He₂³⁺ at a bond length of 0.6 in a trap: finding a lower bound with a short, complete proof

An electron moves around two fixed nuclei on the z axis: A, of charge 2, at z = −0.3, and B, of charge 2, at z = 0.3. Its distances are a from A, b from B and r from the origin. A harmonic trap of frequency 2 is centred on the origin. E is the ground-state energy. In atomic units, without the constant Coulomb energy between A and B,
  H = −∇²/2 + V, with V = −2/a − 2/b + 2r².
A large variational calculation gives a computed E, which guides the searches but is not used in the proofs. The task is to prove a lower bound without a basis set, and to find an upper bound.

Use the prolate spheroidal coordinates λ = 5(a + b)/3 and μ = 5(a − b)/3, and let p = λ² − μ², so that λ ≥ 1, −1 ≤ μ ≤ 1 and V = 9(−1 + λ² + μ²)/50 − 40λ/(3p). The lowest state is unique and has no nodes, so it is a function of λ and μ that is even in μ. With Δ = ∇²,
  |∇λ|² = 100(λ² − 1)/(9p), |∇μ|² = 100(1 − μ²)/(9p), ∇λ·∇μ = 0, Δλ = 200λ/(9p), Δμ = −200μ/(9p).

The local energy of φ = exp(−S) is
  W = Hφ/φ = V + ΔS/2 − |∇S|²/2.
For any state ψ of this form, integration by parts gives ⟨ψ|H − W|ψ⟩ = ∫|∇ψ − ψ∇φ/φ|²/2 ≥ 0, so E ≥ inf W (Barta's inequality). Here S must be finite inside the region. It may have cusps, but no kink across a surface, which would add a delta function to W. To be checked by hand, the proof must be short, so allow at most 30 terms in the numerator of W minus a constant, as one fraction in λ and μ. Limits are for ε → 0⁺. Proved bounds are rounded outwards.

A beam search adds simple terms to S one at a time, within that limit, with constants sized from the variational calculation. At each step it keeps up to three forms of S, judged by their gap to the computed E and the length of the numerator, and in all it tries about 180. The steps below retrace the start of the winning form, and show in hindsight that all but the last fall short of the final bound. Each new term is compared with others that are picked afterwards, from those that do clearly worse, or from the best few of those that are too long for the search.

Start with S = αλ, for which
  W = −50α²(λ² − 1)/(9p) + 9(−1 + λ² + μ²)/50 + 20(5α − 6)λ/(9p).
A search over simple configurations finds a few that bound inf W from above.
  At λ = 1, μ = 1 − ε (at B), εW tends to C₁ = 50α/9 − 20/3, which must not be negative.
  At λ = 2, μ = 1 (on the axis, 0.30 from B), W is W₁ = −50α²/9 + 200α/27 − 1838/225.
So inf W ≤ W₁ + C₁ = −50α²/9 + 350α/27 − 3338/225 = −29459/4050 − 25(6α − 7)²/162. Whatever the coefficients, that is at most −7.2.

Some candidates for a term βf, with all the coefficients optimized (computed):
  f | terms in the numerator | best β | inf W
  μ² | 6 | −0.16 | −5.22
  μ⁴/λ² | 14 | −0.22 | −6.33
  λμ² | 9 | −0.092 | −5.65
  1/(3 + λ + μ) + 1/(3 + λ − μ) | 48 | −7.3 | −7.24
The winning form has f = μ², for which Δf = 200(1 − 3μ²)/(9p), so that S = αλ + βμ² and
  W = 100β(1 − μ²)/(9p) − 50α²(λ² − 1)/(9p) + 9(−1 + λ² + μ²)/50 + 20(5α − 6)λ/(9p) − 200βμ²/(9p) − 200β²μ²(1 − μ²)/(9p).
A search over simple configurations finds a few that bound inf W from above.
  At λ = 1.5, μ = 0 (in the midplane), W is W₁ = −250α²/81 + 200α/27 + 400β/81 − 3119/360.
  At λ = 2, μ = 1 (on the axis, 0.30 from B), W is W₂ = −50α²/9 + 200α/27 − 200β/27 − 1838/225.
So inf W ≤ 3W₁/5 + 2W₂/5 = −110α²/27 + 200α/27 − 76193/9000, which is concave. Whatever the coefficients, that is at most −5.09.

Some candidates for a term γf, with all the coefficients optimized (computed):
  f | terms in the numerator | best γ | inf W
  μ²/λ | 13 | 0.045 | −5.18
  1/(3 + λ + μ) + 1/(3 + λ − μ) | 49 | 0.98 | −5.05
  λμ² | 10 | no gain (meaning under about 1% of what is left to gain)
  λ² | 7 | 0.052 | −4.80
  μ²/(0.5 + μ²) | 22 | −0.0029 | −5.21
The winning form has f = λ², for which Δf = 200(3λ² − 1)/(9p), so that S = αλ + βμ² + γλ².
The winning form has one more term, μ⁴, which raises inf W to about −4.7855 (computed). But no short proof is found beyond this step, so stop here.
This step's optimum has α ≈ 0.816, β ≈ −0.146 and γ ≈ 0.0523, and gives inf W ≈ −4.798. To leave room to round the coefficients, aim for E ≥ −4.8. No short proof of that is found, so settle for E ≥ −4.81.

Round the coefficients to fractions one at a time, optimizing the rest again. Repeat with larger denominators, and keep the shortest proof found. With S = 0.816λ − 0.148μ² + 0.052λ²,
  p(V + 4.81) = −40λ/3 + 463λ²/100 + 9λ⁴/50 − 463μ²/100 − 9μ⁴/50
  pΔS/2 = −26/45 + 136λ/15 + 26λ²/15 + 74μ²/15 − 74/45
  p|∇S|²/2 = 50(102/125 + 13λ/125)²(λ² − 1)/9 + 2738μ²(1 − μ²)/5625
The variables separate, as p(W + 4.81) = F + G with
  F = 17558/5625 − 6232λ/1875 + 12259λ²/4500 − 1768λ³/1875 + 1349λ⁴/11250
  G = −74/45 − 4127μ²/22500 + 3451μ⁴/11250
Numerically, F is lowest near λ = 1.24, at 1.6744, and G near μ = 0.55, at −1.6719. As p > 0, it is enough to prove F ≥ 1.673 and G ≥ −1.673.
Clearing the denominators of F,
  N = 45000(F − 1.673) = 65179 − 149568λ + 122590λ² − 42432λ³ + 5396λ⁴
Put λ = 1 + v, with v ≥ 0. Then
  N = 1165 − 10100v + 27670v² − 20848v³ + 5396v⁴
Rounding each coefficient down gives N ≥ 10Q, where
  Q = 116 − 1010v + 2760v² − 2090v³ + 539v⁴
    Its terms come closest to cancelling near v = 0.26, so try simple squares, including some that are small there, and choose among them by linear programming:
    = 20(2 − 9v + 4v²)² + 73(2 − 9v + 5v²)²/9 + 32/9 + 2v + 7v²/9 + 80v³ + 146v⁴/9
Clearing the denominators of G,
  M = 45000(1.673 + G) = 1285 − 8254μ² + 13804μ⁴
Using the symmetry, take 0 ≤ μ ≤ 1. Then rounding each coefficient down gives M ≥ 20R, where
  R = 64 − 413μ² + 690μ⁴
    Its terms come closest to cancelling near μ² = 0.3, so try simple squares, including some that are small there, and choose among them by linear programming:
    = 10(2 − 7μ²)² + 111(1 − 3μ²)²/5 + 9/5 + μ²/5 + μ⁴/5
In the final forms, every term is a product of squares and of factors that are nonnegative in the allowed ranges, so W ≥ −4.81 everywhere, and E ≥ −4.81.

For an upper bound, try ψ = P exp(−S), with S = αλ and P a polynomial. With the parameters optimized (computed), a constant polynomial gives −4.7186. Add up to three more terms, one at a time, for as long as each closes at least 5% of the gap to the computed E and leaves the working short.
For the first of them, eight candidates are tried. The best, and a few of those that do clearly worse, would give:
  λμ²: −4.7434
  (1 − μ²)(λ² − 1): −4.7378
  λ: −4.7443
  μ⁴: −4.7416
  μ²: −4.7479
Keep μ².
The other seven are tried for the next term, and are listed in the same way:
  λ²μ²: −4.7509
  λ: −4.7721
  μ⁴: −4.7480
  λ²: −4.7712
Keep λ.
The other six are tried for the next term, and are listed in the same way:
  μ⁴: −4.7721
  (1 − μ²)(λ² − 1): −4.7734
  λ²: −4.7752
  λ²μ²: −4.7734
Keep λ².

Take S = 9λ/8 and P = 79 + 19μ² + 41λ − 7λ². By the variational principle E ≤ ⟨WP² + |∇P|²/2⟩/⟨P²⟩, where ⟨X⟩ is the mean of X with weight exp(−2S). Here
  W = V + ΔS/2 − |∇S|²/2 = 225/(32p) − 9/50 − 5λ/(6p) − 225λ²/(32p) + 9λ²/50 + 9μ²/50
  P² = 6241 + 6478λ + 575λ² + 3002μ² − 574λ³ + 1558λμ² + 49λ⁴ − 266λ²μ² + 361μ⁴
  |∇P|²/2 = −50(1681 − 1148λ − 1485λ² − 1444μ² + 1148λ³ − 196λ⁴ + 1444μ⁴)/(9p)
The volume element is proportional to λ² − μ², with μ from 0 to 1 and λ from 1 to ∞. Every integrand is then a polynomial times exp(−kλ), and the integrals Aₙ of λⁿ exp(−kλ) obey Aₙ = A₀ + nAₙ₋₁/k.
With the exact means, ⟨P²⟩ ≈ 17713.6 and ⟨WP² + |∇P|²/2⟩ ≈ −84585.7, which proves E ≤ −4.7751.

Together, −4.81 ≤ E ≤ −4.7751, a window of 0.0349.